Effective mass along ∇z from the ground state's density, in a tetragonal lattice with space group P4₁

In the infinite continuum, H = −∇² + (∇²√ρ)/√ρ has ground state √ρ, where

ρ = 1 − 0.35 C₁ + 0.4 C₂
C₁ = sin x sin z − sin y cos z
C₂ = sin(x + y) sin z + sin(x − y) cos z

The coordinates are the phases of the reciprocal basis vectors, in which ∇² = ∂x² + ∂y² + 0.25∂z². For small k along ∇z the lowest band is φ|k|². Bound φ = m/m*, which is also a mean-field condensate's superfluid fraction at this density.

Bounds and percentage ranges are rounded outwards (lower limits down, upper ones up). Percentages come from the printed numbers.

For periodic u, the state √ρ exp(iκ(z + u)) has energy κ²J, where J = ⟨ρ|∇(z + u)|²⟩ is a mean over the cell. The best u is exact to order κ², so φ = min J/0.25. Subdividing the cell proves 0.12 ≤ ρ ≤ 1.88, so φ ≥ 0.12. By Cauchy–Schwarz, any conserved current also gives a lower bound. A uniform one gives φ ≥ 1/⟨1/ρ⟩ ≥ 0.80, and straight streamlines (Leggett) the mean of each line's harmonic mean, φ ≥ 0.83. At fixed z, ρ averages to 1, so no u(z) improves on φ ≤ 1.

Any u has a residual r = ∇·ρ∇(z + u), and correcting it would lower J by exactly ⟨r (−∇·ρ∇)⁻¹ r⟩. Replacing ρ there by its extremes puts the minimum between J − R/0.12 and J − R/1.88, where R = ⟨r (−∇²)⁻¹ r⟩. These twelve waves are needed, with −∇²f = tf:

wave | t | mean square
f₁ = sin x cos z + sin y sin z | 1.25 | 1/2
f₂ = sin(x + y) cos z − sin(x − y) sin z | 2.25 | 1/2
f₃ = cos x + cos y | 1 | 1
f₄ = cos x cos 2z − cos y cos 2z | 2 | 1/2
f₅ = cos x sin 2z − cos y sin 2z | 2 | 1/2
f₆ = sin x sin y cos 2z | 3 | 1/8
f₇ = cos 2x cos 2z − cos 2y cos 2z | 5 | 1/2
f₈ = cos 2x sin 2z − cos 2y sin 2z | 5 | 1/2
f₉ = cos(2x − y) + cos(x + 2y) | 5 | 1
f₁₀ = cos(2x + y) sin 2z − cos(x − 2y) sin 2z | 6 | 1/2
f₁₁ = cos(2x − y) cos 2z − cos(x + 2y) cos 2z | 6 | 1/2
f₁₂ = sin 2x sin 2y sin 2z | 9 | 1/8

∇z·∇C₁ = 0.25 f₁ and ∇z·∇C₂ = 0.25 f₂. So u = 0 has r = −0.0875 f₁ + 0.1 f₂ and R = 0.0875²×(1/2)/1.25 + 0.1²×(1/2)/2.25 ≈ 0.005285, giving 0.823 ≤ φ ≤ 0.989, which gains nothing from below. Next vary u in f₁ and f₂.

−∇·(C₁∇f₁) = −(3/2) f₆ − (5/8) f₈
−∇·(C₂∇f₁) = −(1/8) f₄ − (1/8) f₅ − (1/2) f₉ − (5/8) f₁₀ − (5/8) f₁₁
−∇·(C₁∇f₂) = −(1/4) f₃ − (3/8) f₄ − (3/8) f₅ + (3/4) f₉ − (7/8) f₁₀ − (7/8) f₁₁
−∇·(C₂∇f₂) = −(5/4) f₇ + (9/4) f₁₂

With coefficients c₁ and c₂, J = 0.25 + 0.0875 c₁ − 0.1 c₂ + 0.625 c₁² + 1.125 c₂². Near its minimum, u = −0.07 f₁ + 0.044 f₂ has J ≈ 0.2447 and
r = 0.001 f₂ − 0.00385 f₃ − 0.009275 f₄ − 0.009275 f₅ + 0.03675 f₆ + 0.022 f₇ + 0.0153125 f₈ − 0.00245 f₉ − 0.030975 f₁₀ − 0.030975 f₁₁ − 0.0396 f₁₂.
Then R ≈ 0.000369 (its largest parts being 22% from f₁₀, 22% from f₁₁ and 15% from f₆), so 0.966 ≤ φ ≤ 0.979. The best u has the symmetry of ∇z·∇ρ, and all such waves up to a cutoff give:

symmetrized waves in u | J/0.25 ≤ | φ ≥ | φ ≤ | width/(1 − φ) | time
8 with t ≤ 2.25 | 0.979 | 0.967 | 0.978 | 48% | 1 ms
19 with t ≤ 4.25 | 0.9784 | 0.9691 | 0.9778 | 38% | 0.9 ms
43 with t ≤ 7.25 | 0.9773 | 0.9753 | 0.9772 | 8.2% | 2 ms
97 with t ≤ 13 | 0.97702 | 0.97656 | 0.97699 | 1.9% | 3 ms
219 with t ≤ 22 | 0.976949 | 0.976880 | 0.976945 | 0.28% | 5 ms
460 with t ≤ 36.25 | 0.9769369 | 0.9769268 | 0.9769362 | 0.041% | 15 ms

So 1.0236082 ≤ m*/m ≤ 1.0236182. Second order in ρ − 1 gives 1 − 0.005285/0.25, which is provably too high, by 8.3% to 8.4% of 1 − φ. Along ∇x, φ lies in [0.9322, 0.9329], so that direction is heavier.

Changing the modulation gives:

ρ | second order | certified φ
1 − 0.175 C₁ + 0.2 C₂ | 0.9947 | [0.9946, 0.9947]
1 + 0.4 C₂ | 0.9911 | [0.9907, 0.9908]
1 − 0.35 C₁ | 0.9878 | [0.9874, 0.9875]